Certified correlations of the spin-(½, 1, 1, ½) Heisenberg orthogonal-dimer chain

Each cell n ∈ ℤ has spins aₙ, bₙ, cₙ and dₙ of lengths ½, 1, 1 and ½ (ħ = 1), and

H = Σₙ [aₙ·bₙ + aₙ·cₙ + bₙ·dₙ + cₙ·dₙ + bₙ·cₙ + dₙ·aₙ₊₁].

Bound the mean of O = aₙ·dₙ, averaged over n, in every ground state, and then other correlations.

Bounds, including those on probabilities, are rounded outwards (lower ones down, upper ones up). Widths and probabilities come from the printed bounds.

The spectrum of O runs from −0.75 to 0.25. A matrix-product state of bond dimension χ = 48 has energy at most U = −3.0889 per cell. A ground state of H is a trial state for H + tΣₙO, so if that operator's energy is at least L(t), then t⟨O⟩ ≥ L(t) − U.

For t = 0.5, that operator is the sum of the translates of

K = a₂·b₂ + a₂·c₂ + b₂·d₂ + c₂·d₂ + b₂·c₂ + 0.5 d₁·a₂ + 0.5 d₂·a₃ + 0.5 a₂·d₂.

The lowest sectors of K begin at −2.916 for total spin 0, −2.993 for 1 and −2.059 for 2. So ⟨O⟩ ≥ (−2.993 + 3.0889)/0.5 ≥ 0.191.

Averaged over translations, any state's density matrix on the consecutive sites a₁, b₁, c₁, d₁, a₂, b₂, c₂, d₂, a₃ (written a₁…a₃) has equal marginals on its first and last five spins. Minimizing the energy over all such matrices, at round values of t picked with hindsight from the optimization below, gives:

t | L(t) | ⟨O⟩
−5 | −4.323 | ≤ 0.247
−2 | −3.581 | ≤ 0.247
−1 | −3.336 | ≤ 0.248
0.5 | −2.981 | ≥ 0.215
1 | −2.935 | ≥ 0.153
2 | −3.565 | ≥ −0.239

With t optimized for each side, and shown rounded, the interval closes as follows. Each row rests on separate certificates, which are not printed. At infinite t, H drops out, which leaves a bound on O alone, such as an end of its spectrum. Widths are fractions of the operator's spectral range.

best cluster tried of each length, by L(0) | L(0) | best t (lower, upper) | ⟨O⟩ | width | time
a₁…a₂ | −3.202 | 1.0, −∞ | 0.088 to 0.25 | 16% | 0.1 s
d₁…a₃ | −3.111 | 0.82, −62 | 0.205 to 0.25 | 4.5% | 0.2 s
c₁…a₃ | −3.111 | 0.82, −62 | 0.205 to 0.25 | 4.5% | 0.4 s
a₁…d₂ | −3.111 | 0.82, −62 | 0.205 to 0.25 | 4.5% | 0.8 s
a₁…a₃ | −3.0964 | 0.78, −2.0 | 0.219 to 0.246 | 2.7% | 3 s

Without any U, a₁…a₃ allows −0.75 to 0.25; with U = −1.74999 (χ = 1), −0.75 to 0.25; with U = −2.746 (χ = 2), −0.162 to 0.25; with U = −2.885 (χ = 4), −0.008 to 0.25.

The same method bounds other means. The last two columns, from the density matrix that gives L(0) and from the trial state, are uncertified.

operator | spectral range | proved on a₁…a₃ | width | at L(0) | trial state
aₙ·bₙ | 1.5 | −0.591 to −0.347 | 16% | −0.472 | −0.475
bₙ·cₙ | 3 | −1.022 to −0.983 | 1.3% | −1.000 | −1.000
dₙ·aₙ₊₁ | 1 | −0.274 to −0.150 | 12% | −0.211 | −0.191
(bₙ·cₙ)² | 3 | 1 to 1.065 | 2.2% | 1.000 | 1.000
cₙ·aₙ₊₁ | 1.5 | 0.050 to 0.209 | 11% | 0.133 | 0.114
aₙ·dₙ | 1 | 0.219 to 0.246 | 2.7% | 0.235 | 0.233
cₙ·bₙ₊₁ | 3 | −0.337 to 0.077 | 14% | −0.139 | −0.102
aₙ·aₙ₊₁ | 1 | −0.151 to −0.044 | 11% | −0.097 | −0.075
aₙ·bₙ₊₁ | 1.5 | −0.011 to 0.205 | 14% | 0.103 | 0.062

These averages over n have consequences. The spins aₙ and bₙ add up to ½ with mean probability 56.4 to 72.8%. The signs of ⟨cₙ·bₙ₊₁⟩ and ⟨aₙ·bₙ₊₁⟩ stay open.